Diffusion coefficient of crowding-limited Kawasaki dynamics of a lattice gas with nearest-neighbour attraction

Each site of an infinite chain is empty (0) or holds a particle (1). Strings of adjacent sites change at these rates:
0100 ⇌ 0010: 1 both ways
0101 ⇌ 0011: 1/2 forward, 1/12 back
1100 ⇌ 1010: 1/12 forward, 1/2 back
1101 ⇌ 1011: 1/24 both ways
The equilibrium is a Markov chain along the line, in which 1 follows 0 with probability 1/4 and 0 follows 1 with probability 1/3. Particles are conserved, so there is no gap: if nothing else is conserved, hydrodynamics predicts that a wave of small wave number k relaxes at the rate Dk². Bound the Green–Kubo coefficient D.

Bounds are rounded outwards (lower ones down, upper ones up). Percentages come from the printed bounds, and the one after “at least” is rounded down.

The density is 3/7, and the particle number's variance per site is χ = (12/49)(17/12)/(7/12) = 204/343. By the Varadhan–Spohn formula, Dχ is the infimum of ΣPc(d + δG)². The sum is over the forward moves, of probability P, rate c and particle displacement d, and δG is the change in any weighted count G of local patterns. G = 0 gives Dχ ≤ (1/28) + (1/84)(1/2) + (1/14)(1/12) + (1/42)(1/24) = 7/144, so D ≤ 2401/29376.

Upper bounds. Let N count a pattern, with * for any site. Scaling one count optimally removes b²/A, where b = ΣPc·d·δG and A = ΣPc·δG². For G = N(1*11) − N(11*1), the flux Pc splits by (d, δG) as (1, −1): 5/672, (1, 0): 473/16128, (1, 1): 29/2688, (1, 2): 17/16128. The distinct gains from a pattern of up to 4 sites that contains no 0, alone or less its mirror image:
G | b | A | D ≤
N(1*11) | 11/4032 | 0.01084 | 0.08058
N(1*11) − N(11*1) | 11/2016 | 181/8064 | 0.07951

Lower bounds. Take other reversible rates a, of either sign, on the same moves, such that forward minus backward rates in a window equal h(window less its last site) − h(window less its first). Then ΣPa·δG = 0 for every G, and Cauchy–Schwarz gives Dχ ≥ (ΣPad)²/Σ(Pa²/c).
With each rule padded to 4 sites, take a = 27 for 0100→0010, 24 for 0101→0011, 4 for 1100→1010, 1 for 1101→1011. Then h = 27[*1*] − 23[*11] + 3[1*1] − 23[11*] + 20[111], where brackets test a pattern. So Dχ ≥ (131/84)²/(1513/28), and D ≥ 0.07567.
With each rule padded to 6 sites, take a = 43 for 001000→000100, 41 for 001001→000101, 41 for 101000→100100, 39 for 101001→100101, 30 for 001010→000110, 36 for 001011→000111, 18 for 101010→100110, 24 for 101011→100111, 5 for 011000→010100, 3 for 011001→010101, 6 for 111000→110100, 4 for 111001→110101, 1 for 011011→010111, 1 for 111010→110110, 2 for 111011→110111, and otherwise 0. Then h = 43[**1**] − 2[**1*1] − 38[**11*] + 3[**111] + 2[*1**1] + 11[*1*1*] − 8[*1*11] − 38[*11**] + 28[*111*] + 5[*1111] + 2[1**1*] − 2[1*1**] − 10[1*1*1] + 10[1*111] − 8[11*1*] + 5[11*11] + 3[111**] + 10[111*1] + 5[1111*] − 15[11111]. So Dχ ≥ (143/63)²/(56323/504), and D ≥ 0.07751.

Optimizing over all patterns, or all such rates, within a window:
sites | independent choices of a | D ≥ | D ≤ | seconds
2 | – | – | 0.08174 | <0.01
3 | – | – | 0.08174 | <0.01
4 | 2 | 0.07567 | 0.07951 | <0.01
5 | – | – | 0.07896 | <0.01
6 | 4 | 0.07756 | 0.07879 | 0.02
7 | – | – | 0.07873 | 0.09
8 | 10 | 0.07828 | 0.07870 | 0.5
10 | 32 | 0.07851 | – | 1

So 0.07851 ≤ D ≤ 0.07870, a width of 0.24% of the upper bound. The uncorrelated estimate G = 0 is too high by at least 3.8%.